Inner projections for two particles in a two-dimensional trap, with van der Waals repulsion

Two particles in ℝ² have H = ½(p₁² + p₂² + r₁² + r₂²) + V in oscillator units, with V = 80/r⁶ at distance r. E is the second level with relative angular momentum 2 (as for bosons) and an unexcited centre of mass.

Bounds are rounded outwards (lower ones down, upper ones up). Gaps come from the printed numbers.

Write the state as f(r) times the free r² exp(−r²/4). On f, H = 4 + K + V, and means ⟨…⟩ have the weight r⁵ exp(−r²/2). Here Krᵏ = k rᵏ − k(k + 4) rᵏ⁻², so Kr = −5/r + r, Kr² = −12 + 2r² and Kr³ = −21r + 3r³. Its levels are 0, 2, 4, 6, … ⟨Krᵏ⟩ = 0 and ⟨r⟩ = μ = (15/8)√(π/2) ≈ 2.349964 give ⟨r⁻¹⟩ = (1/5)μ, ⟨r²⟩ = 6, ⟨r³⟩ = 7μ, ⟨r⁴⟩ = 48, ⟨r⁵⟩ = 63μ, ⟨r⁶⟩ = 480, ⟨r⁷⟩ = 693μ, ⟨r⁸⟩ = 5760, ⟨r⁹⟩ = 9009μ, ⟨r¹⁰⟩ = 80640, ⟨r¹¹⟩ = 135135μ and ⟨r¹²⟩ = 1290240.

Schwarz's inequality gives V ≥ |g⟩⟨g|/⟨g²/V⟩ for any g. Choosing g = (K − ε)f makes this weaker repulsion solvable: it lifts as many of K's levels above ε as the quadratic form G = ⟨fg⟩ + ⟨g²/V⟩ has negative directions. Try f = 1 − (1/6)r², with Kf = 2 − (1/3)r² and 1/V = r⁶/80:
⟨f²⟩ = ⟨1 − (1/3)r² + (1/36)r⁴⟩ = 1 − 2 + 4/3 = 1/3
⟨r⁶f²⟩ = ⟨r⁶ − (1/3)r⁸ + (1/36)r¹⁰⟩ = 480 − 1920 + 2240 = 800.
So G = 10(ε − 2)² − (1/3)(ε − 2), negative from 2.000 to 2.033. Hence E − 4 ≥ 2.033.

At ε = 3.076, one of two levels must be lifted:
f = 1 − 0.955r − 0.0662r² + 0.0905r³
g = 4.775/r − 2.2816 + 0.08208r + 0.0712312r² − 0.006878r³
⟨fg⟩ ≈ ⟨4.775/r − 6.841725 + 1.944903r + 0.57602422r² − 0.28682229r³ + 0.0092812246r⁴ + 0.0069017472r⁵ − 0.000622459r⁶⟩ ≈ −0.120560
⟨g²/V⟩ ≈ ⟨0.28500781r⁴ − 0.272366r⁵ + 0.074869532r⁶ + 0.0038213813r⁷ − 0.0047998748r⁸ + 0.00053848754r⁹ + 0.000049309892r¹⁰ − 0.000012248205r¹¹ + 5.9133605×10⁻⁷r¹²⟩ ≈ 0.120490.
G ≈ −0.000070 < 0, so E − 4 ≥ 3.076. Bazley's projection on 2, 3, 4, 8 and 16 of K's eigenfunctions gives 2.095, 2.379, 2.754, 3.124 and 3.1348.

Building f from the first n of 1, r, r², …, with Rayleigh–Ritz in r, r², r³, …, encloses E − 4. Gaps are relative to V's shift of this level, about 1.14.
n | lower | upper | gap | time
3 | 2.65 | 3.32 | 59% | 10 ms
4 | 3.07 | 3.25 | 16% | 10 ms
6 | 3.122 | 3.156 | 3.0% | 20 ms
8 | 3.139 | 3.153 | 1.2% | 30 ms
12 | 3.1430 | 3.1449 | 0.17% | 50 ms
16 | 3.14342 | 3.14378 | 0.032% | 0.10 s
24 | 3.143603 | 3.143619 | 0.0014% | 0.25 s
So 7.143603 ≤ E ≤ 7.143619.